Frustrating spins 1 on a triangular cupola

All 9 sites have spin s = 1. H = Σ J Sᵢ·Sⱼ over 15 bonds:
J = 3 on 1–7, 3–8, 5–9
J = 1 on 1–2, 1–6, 2–3, 3–4, 4–5, 5–6
J = x on 2–7, 4–8, 6–9, 7–8, 7–9, 8–9
As x rises from 0, bound the first point x* at which the ground state's total spin changes.

Bounds are rounded outwards (lower ones down, upper ones up), and the intercepts and slopes of the states' lines are rounded up. Percentages come from the printed bounds.

Write H = A + xB. For x ≤ 0, Lieb–Mattis applies to the sublattices {1,3,5} and {2,4,6,7,8,9}, of spins 3×1 = 3 and 6×1 = 6, so S = 3. Let E be the lowest energy with S = 3, and F that of the other 9 sectors. Certified diagonalization (0.5 s) gives, at x = 0:
S | multiplets | energy ≥ | slope ⟨B⟩ ≤
0 | 232 | −19.437 | 0.524
1 | 603 | −19.708 | 1.109
2 | 750 | −20.411 | 2.313
3 | 672 | −21.363 | 3.849
4 | 468 | −17.094 | 4.595
5 | 258 | −12.360 | 4.691
6 | 111 | −7.198 | 4.166
The 3 sectors left out have energy ≥ −0.060.

Split B into solvable pieces, with S(…) summing spins:
  S₇·S(2,8) ≥ −1×(2 + 1) = −3; likewise S₈·S(4,9) and S₉·S(6,7)
So B ≥ −3×3 = −9. By Weyl, F ≥ −20.411 − 9x while E's state at x = 0 gives E ≤ −21.362 + 3.849x, so x* ≥ 0.951/12.849 ≥ 0.0740.

E and F are concave, so they lie above their chords and below their states' lines ⟨A⟩ + x⟨B⟩. The spin holds while one of E's lines is under F's chords, and has changed once one of F's lines is under E's chords. A coarse scan first finds the spin changed at x = 0.5, so start there.
x = 0.5: E ≥ −19.85 with line −20.866 + 2.033x, and F ≥ −19.861 (S = 2) with line −19.804 − 0.112x.
  −20.866 + 2.033x minus F's chord is −0.455 at 0 and 0.0115 at 0.5, so x* ≥ 0.5×0.455/0.4665 ≥ 0.4876.
  −19.804 − 0.112x minus E's chord is 1.559 at 0 and −0.01 at 0.5, so x* ≤ 0.5×1.559/1.569 ≤ 0.4969.
x = 0.49: E ≥ −19.8704 with line −20.8885 + 2.0781x, and F ≥ −19.8599 (S = 2) with line −19.8252 − 0.0705x.
  [0, 0.49] is safe: at worst, at 0.49, −19.870 < −19.860.
  −20.8885 + 2.0781x minus F's chord is −0.010331 at 0.49 and 0.01155 at 0.5, so x* ≥ 0.49 + 0.01×0.010331/0.021881 ≥ 0.4947.
  −19.8252 − 0.0705x minus E's chord is 0.010655 at 0.49 and −0.01045 at 0.5, so x* ≤ 0.49 + 0.01×0.010655/0.021105 ≤ 0.4951.

So 0.4947 ≤ x* ≤ 0.4951. The width is 0.081% of the lower end, and Weyl's bound reached 15% of that end. To first order in x, S = 0 would cross at (−19.437 + 21.363)/(3.849 − 0.524) ≈ 0.579. Classical spins start to cant near 0.256. Further diagonalization finds a ground state with S = 2 at x = 0.497 and 0.5; S = 0 at x = 1, 1.5, 2, 3, 5 and 10.